Second-order bounds on the occupation of π₄ in 1,3-azaborine

1,3-Azaborine, C₄H₆BN, is the planar ring NH–CH–BH–CH–CH–CH, numbered 1 to 6 in that order. The ring atoms lie on a circle in the yz plane, with z pointing from its centre to N1 and numbers increasing from +z towards +y, and outside bonds are radial. It has N1–C2 = 1.35, C2–B3 = 1.51, B3–C4 = 1.52, C4–C5 = 1.40, C5–C6 = 1.40, C6–N1 = 1.35, N–H = 1.01, C–H = 1.09 and B–H = 1.19 Å. Ĥ is the Coulomb Hamiltonian of 6 π electrons (36 more are frozen) in 6 orbitals: π₁² π₂² π₃² of Hartree–Fock (RHF) in cc-pVDZ, and the 3 virtual π combinations closest to the STO-3G space. Its rounded integrals define a finite-basis problem, not the continuum one. Energies are in Eh, with totals counted from E(RHF) = −234.091 Eh. The Fock levels are π₁ −0.574 (58% on N1), π₂ −0.376 (45% on C5), π₃ −0.274 (30% on C2), π₄ 0.186 (28% each on C2 and C4), π₅ 0.270 (34% on C5) and π₆ 0.463 (37% on B3). Percentages are uncertified weights of orbitals on atoms and, below, of vectors in excitations i → a of the RHF determinant (only the largest are listed).

ψ is the lowest of 175 ¹A′ states (in Cs), and A is the occupation of π₄, the number of electrons in that orbital. Operators are projected on these states. Enclose ⟨A⟩ in ψ with a width quadratic in the error of the trial states φ: configuration interaction truncated by excitation rank. A sharp floor under the second level may be used. Bounds are rounded outwards. Widths are taken from the printed bounds; other table entries, intermediate steps and diagnostics use unrounded values.

As exceptions, shares of the width and ratios quoted in the text come from the printed numbers. The bound s on the sine of φ's angle to ψ is rounded up.

The one-electron matrix of A has the rounded eigenvalues 0 (×5), 1. Filling the unrounded ones from either end with 3 pairs gives A₋ = 0 ≤ A ≤ A₊ = 2. The second ¹A′ level (44% π₃ → π₄), rounded down, is β = 0.200. A verified Cholesky factorization of Ĥ − β plus a rank-one term proves that only ψ lies below it (this step needs the whole matrix, and is not timed below). Let E and a be the means in φ, r = (Ĥ − E)φ, σ = ‖r‖ and f = (A − a)φ. By Temple and Eckart, the sine of φ's angle to ψ is at most s = σ/√(σ² + (β − E)²).

For x ⊥ φ, subtracting [Ĥ, |x⟩⟨φ| − |φ⟩⟨x|] from A leaves ⟨A⟩ unchanged since ψ is an eigenstate (the hypervirial theorem). In φ, the mean becomes a′ = a − 2⟨r, x⟩ and the spread ρ = ‖f − Kx‖, where K is Ĥ − E projected off φ. Splitting ψ along and across φ then puts ⟨A⟩ between a′ ∓ 2sρ + s²(A∓ − a′ ∓ 2σ‖x‖), and solving Kx ≈ f removes the term linear in s.

CISDTQ has E = −0.0580 and σ = 0.004740, so s = 0.004740/√(0.004740² + 0.2580²) ≈ 0.0184. It has a = 0.081083, ‖f‖ = 0.3608 and ⟨r, f⟩ = 0. On f, K has mean 0.72355 and root mean square 0.76299, so the best multiple is x = (0.72355/0.76299²) f = 1.24 f, with ρ = 0.3608×√(1 − (0.72355/0.76299)²) ≈ 0.115. With x minimizing ρ among m vectors f, Kf, …:
m | ms | ρ | ‖x‖ | a′ | 2sρ | lower | upper
0 | – | 0.361 | 0 | 0.081083 | 0.0133 | 0.067 | 0.095
1 | 1 | 0.115 | 0.448 | 0.081083 | 0.00421 | 0.0768 | 0.0860
2 | 4 | 0.0493 | 0.541 | 0.081165 | 0.00181 | 0.0793 | 0.0837
4 | 7 | 0.0145 | 0.577 | 0.081121 | 0.000533 | 0.0805 | 0.0824
8 | 9 | 0.00149 | 0.585 | 0.081118 | 5.47×10⁻⁵ | 0.08103 | 0.08183
16 | 13 | 1.43×10⁻⁵ | 0.585 | 0.081118 | 5.25×10⁻⁷ | 0.08108 | 0.08177

At m = 16 the bounds are 0.081118 − 5.25×10⁻⁷ − 0.000337×(0.081 + 0.0055) and 0.081118 + 5.25×10⁻⁷ + 0.000337×(1.919 + 0.0055). The two terms in ρ are then 0.15% of the width, against 95% at m = 0. The last x is 62% π₃² → π₄², 6.9% π₂² → π₄² and 4.8% π₂ π₃ → π₄ π₆, and its largest contributions to a′ − a are 2.1×10⁻⁵ (π₁² π₂² π₃² → π₄² π₅² π₆²), 5.3×10⁻⁶ (π₁ π₂² π₃² → π₄ π₅² π₆²) and 2.9×10⁻⁶ (π₁² π₂ π₃² → π₄ π₅² π₆²).

Diagonalization gives 0.08112, from which these errors are counted. Each row uses the first m within 15% of its best width, and the last column divides its width by 0.0811, the distance from RHF's 0 to the uncertified true 0.0811 (A₋ or A₊ marks a bound no better than that):
φ | dimension | σ | s | error of a | of the last a′ | width at m = 0 | m used | lower | upper | relative width
RHF | 1 | 0.216 | 0.734 | −0.081 | −0.081 | 1.1 | 0 | A₋ | 1.1 | 14
CISD | 55 | 0.0560 | 0.214 | −0.0072 | −0.0023 | 0.31 | 4 | 0.06 | 0.18 | 1.5
CISDT | 120 | 0.0521 | 0.200 | −0.0059 | −0.0019 | 0.29 | 8 | 0.073 | 0.159 | 1.1
CISDTQ | 165 | 0.00474 | 0.0184 | −4.1×10⁻⁵ | −6.2×10⁻⁶ | 0.028 | 16 | 0.08108 | 0.08177 | 0.0085
CISDTQ5 | 174 | 0.00434 | 0.0169 | −2.7×10⁻⁵ | −4.5×10⁻⁶ | 0.026 | 16 | 0.08109 | 0.08167 | 0.0072

For RHF the commutator gains less than 15%. From CISD to CISDTQ5, s falls 13-fold, the plain width 12-fold and the corrected one 210-fold. The largest changes of occupation from RHF are π₁ −0.025, π₂ −0.052, π₃ −0.072, π₄ +0.081 and π₅ +0.047 (uncertified).